Temple and Lehmann bounds for a power plus a logarithm in the s wave

In the continuum in three dimensions, H = −∇² + V(r) (ħ = 1, mass ½), with V(r) = r² − 0.2 ln r. Bound the lowest level E with ℓ = 0, using N-term polynomials in r times r e^(−1.25r) or in r² times r e^(−0.5r²) as reduced radial functions. Errors are relative to the kinetic energy.

Bounds are rounded outwards (lower ones down, upper ones up), and Temple's parameter ρ is rounded down. Errors and the gap come from the printed numbers.

Temple's bound, E ≥ ⟨H⟩ − σ²/(ρ − ⟨H⟩) with σ² = ⟨H²⟩ − ⟨H⟩², follows from (H − E)(H − ρ) ≥ 0. It needs a ρ above ⟨H⟩ and no higher than the rest of this sector's spectrum. Interval arithmetic shows V ≥ −0.028 + 0.972196r². That harmonic potential, a constant plus b²r² with b = 0.986, adds b(4n + 3) to that constant for n nodes. It therefore has its second level at −0.028 + 0.986·7 ≈ 6.874, so take ρ = 6.874. For reference, node counting gives 2.99443500 < E < 2.99443501, with a kinetic energy near 1.45. The tables give the N-term Ritz upper bound, that state's variance and Temple bound, and Lehmann's lower bound. Brackets give errors from the middle of the node count's interval.

For u = r e^(−1.25r), Hu/u = 2.5/r − 1.5625 + r² − 0.2 ln r. ⟨1/r⟩ = 5/4 = 1.25, ⟨r²⟩ = 1.92 and ⟨ln r⟩ ≈ 0.00649360, so ⟨H⟩ ≈ 3.48120. The square is 6.25/r² − 7.8125/r + 2.44140625 + 5r − 3.125r² + r⁴ + 0.04 ln²(r) − ln(r)/r + 0.625 ln r − 0.4r² ln r, so ⟨H²⟩ ≈ 19.53125 − 9.76563 + 2.44141 + 6.00000 − 6.00000 + 9.21600 + 0.01580 + 0.61688 + 0.00406 − 0.45299 ≈ 21.6068 and σ² ≈ 9.4880. Temple subtracts 9.4880/3.3928 ≈ 2.797.
With u normalized and ru added, the matrices of 1, H and H² are S ≈ [[1, 1.2], [1.2, 1.92]], H ≈ [[3.4812, 4.38344], [4.38344, 9.98951]] and G ≈ [[21.6068, 19.7264], [19.7264, 85.598]]. From the unrounded entries, Ritz's equation is λ² − 12.8191λ + 32.4186 ≈ 0. Lehmann's bound, the best Temple bound in the span, is the root below ρ of det(G − ρH − λ(H − ρS)), here λ² − 32.1652λ + 36.4003 ≈ 0.
N | Ritz | its σ² | its Temple bound | Lehmann
1 | 3.49 (34%) | 9.49 | 0.68 (160%) | 0.68 (160%)
2 | 3.47 (33%) | 10.8 | 0.29 (187%) | 1.17 (126%)
3 | 3.17 (12%) | 2.91 | 2.38 (42%) | 2.71 (20%)
4 | 3.029 (2.4%) | 1.51 | 2.63 (25%) | 2.89 (7.2%)
6 | 3.014 (1.3%) | 0.996 | 2.75 (17%) | 2.941 (3.7%)
8 | 2.9960 (0.11%) | 0.167 | 2.952 (2.9%) | 2.9855 (0.62%)
At N = 8 (0.2 s), the Ritz state's innermost 1% of probability carries 65% of σ², and its outermost 1% carries 24%.

For u = r e^(−0.5r²), Hu/u = 3 − 0.2 ln r. ⟨ln r⟩ ≈ 0.0182450, so ⟨H⟩ ≈ 2.996351. The square is 9 + 0.04 ln²(r) − 1.2 ln r, so ⟨H²⟩ ≈ 9.000000 + 0.009361 − 0.021894 ≈ 8.987467 and σ² ≈ 0.009348. Temple subtracts 0.009348/3.878 ≈ 0.002411.
Adding r²u gives S ≈ [[1, 1.5], [1.5, 3.75]], H ≈ [[2.99635, 4.39453], [4.39453, 16.8363]] and G ≈ [[8.98747, 12.4819], [12.4819, 89.2821]]. From the unrounded entries, Ritz's equation is λ² − 9.9260353λ + 20.757100 ≈ 0. Lehmann's is λ² − 10.130918λ + 21.368150 ≈ 0.
N | Ritz | its σ² | its Temple bound | Lehmann
1 | 2.99636 (0.13%) | 0.00935 | 2.99394 (0.034%) | 2.99394 (0.034%)
2 | 2.99466 (0.016%) | 0.00246 | 2.99402 (0.029%) | 2.99405 (0.027%)
3 | 2.994505 (0.0048%) | 0.00123 | 2.99418 (0.018%) | 2.99419 (0.017%)
4 | 2.9944666 (0.0022%) | 0.000764 | 2.99426 (0.012%) | 2.99427 (0.011%)
6 | 2.9944457 (0.00074%) | 0.000399 | 2.994342 (0.0064%) | 2.994343 (0.0063%)
8 | 2.9944401 (0.00035%) | 0.000254 | 2.994374 (0.0042%) | 2.994374 (0.0042%)
At N = 8 (0.8 s), the Ritz state's innermost 1% of probability carries 61% of σ², and its outermost 1% carries 6%. The node count's ρ = 6.92 would take Lehmann's bound to 2.994376 (0.0041%).

With ρ = 6.874, the tables give at best 2.994374 ≤ E ≤ 2.9944401, a gap of 0.0046%.